The mixture A₂B₂C in a two-dimensional trap, with Gaussian forces

Two bosons A of mass 3, two bosons B of mass 1 and one particle C of mass 1 move in ℝ², each with p²/2m + ½mx² (ħ = ω = 1). A pair at distance r has V = −2 exp(−r²/2.25) for AA, V = −4 exp(−r²/2.25) for AB, V = 2 exp(−r²/2.25) for AC, V = 2 exp(−r²/2.25) for BB and V = −2 exp(−r²/2.25) for BC. E is the ground-state energy.

Bounds, including those on the pairs' levels, are rounded outwards (lower ones down, upper ones up). The gap and percentages come from the printed numbers.

The total mass is 6 + 2 + 1 = 9. Post's identity makes H − 1 a sum of pair terms ½wp² + ½kr² + V, with k = mm′/9 and w = (m + m′)²/(9mm′). Bazley's projection certifies their levels.
pair | number | k | w | √(wk) | first order | level ≥
AA | 1 | 1 | 4/9 | 0.6667 | 0.6667 − 1.5429 | −0.9485
AB | 4 | 1/3 | 16/27 | 0.4444 | 0.4444 − 2.5116 | −2.6025
AC | 2 | 1/3 | 16/27 | 0.4444 | 0.4444 + 1.2558 | 1.3473
BB | 1 | 1/9 | 4/9 | 0.2222 | 0.2222 + 1.0588 | 0.7086
BC | 2 | 1/9 | 4/9 | 0.2222 | 0.2222 − 1.0588 | −1.1775
So E ≥ 1 − 0.9485 − 4 × 2.6025 + 2 × 1.3473 + 0.7086 − 2 × 1.1775 = −9.3103.

The internal kinetic energy of A₂ and B₂ can be reshared, since any normalized mix of pᵢ − P/N, pⱼ − P′/N′ and two species' relative momentum is conjugate to r, with P and P′ their total momenta. A share s from N bosons of total mass M gives like pairs w = 4s/M, and n unlike pairs √w = Σ√(s(N − 1)²/Mn) + √((M + M′)²/9MM′n). A gives 0.459 (was 2/3) to AA, 0.527 (was 2/9) to AB and 0.014 (was 1/9) to AC; B gives 0.789 (was 2/3) to AB, 0.039 (was 2/9) to BB and 0.172 (was 1/9) to BC (0.72 s to optimize).
pair | w, rounded down | √(wk) | first order | level ≥
AA | 0.459 × 2/3 ≥ 0.30600 | 0.5532 | 0.5532 − 1.6053 | −1.1196
AB | [√(0.527 × 1/24) + √(0.789 × 1/8) + √(4/27)]² ≥ 0.71762 | 0.4891 | 0.4891 − 2.4211 | −2.4753
AC | [√(0.014 × 1/12) + √(49/108)]² ≥ 0.50088 | 0.4086 | 0.4086 + 1.2947 | 1.3242
BB | 0.039 × 2 ≥ 0.078000 | 0.09309 | 0.0931 + 1.4573 | 0.5768
BC | [√(0.172 × 1/4) + √(1/4)]² ≥ 0.50036 | 0.2358 | 0.2358 − 1.0293 | −1.1333
Now E ≥ 1 − 1.1196 − 4 × 2.4753 + 2 × 1.3242 + 0.5768 − 2 × 1.1333 = −9.0622.

From above take exp(−½Σar²), with a = 1.7 for AA, 0.93 for AB, 0.13 for AC, −0.026 for BB and 0.28 for BC. A pair has ⟨r²⟩ = R and ⟨exp(−r²/2.25)⟩ = (1 + R/2.25)^(−1), where R is its resistance in a network of conductances a. Modes within A have stiffness 2 × 1.7 + 2 × 0.93 + 1 × 0.13 = 5.39 and within B have stiffness 2 × 0.93 − 2 × 0.026 + 1 × 0.28 = 2.088. Energies are rounded up.
pair | R | (1/2)a(1/m + 1/m′) | (1/2)kR | ⟨V⟩ | all such pairs
AA | 2/5.39 ≈ 0.3711 | 0.5667 | 0.1856 | −1.7168 | −0.9645
AB | (1/2)/5.39 + (1/2)/2.088 + 1/3.898 ≈ 0.5888 | 0.6200 | 0.0982 | −3.1703 | −9.8084
AC | (1/2)/5.39 + 1/0.7467 ≈ 1.432 | 0.0867 | 0.2387 | 1.2222 | 3.0952
BB | 2/2.088 ≈ 0.95785 | −0.0260 | 0.0533 | 1.4029 | 1.4302
BC | (1/2)/2.088 + 1/0.8030 ≈ 1.485 | 0.2800 | 0.0825 | −1.2048 | −1.6846
With the centre of mass, E ≤ −6.9321.

So −9.0622 ≤ E ≤ −6.9321. The gap 2.1301 is 10% of the trial state's Σ|⟨V⟩| = 20.7, and resharing closed 10% of Post's. Gaussians of the unrounded widths overshoot the reshared levels by totals of 0.0007 for AA, 0.0504 for AB, 0.6232 for AC, 0.9201 for BB and 0.3590 for BC, leaving 0.1767 for the trial state's extra kinetic energy and rounding. Attraction wins, as E is below the free 5. Without the trap this state has internal energy −9.206 or less, so some of the atoms bind by themselves.

Changing only AB gives:
V for AB | A's share to AB | Post | reshared | upper
4 exp(−r²/2.25) | 0.116 | 7.931 | 8.160 | 11.447
−2 exp(−r²/2.25) | 0.37 | −2.859 | −2.717 | −0.807
−8 exp(−r²/2.25) | 0.691 | −23.007 | −22.466 | −20.099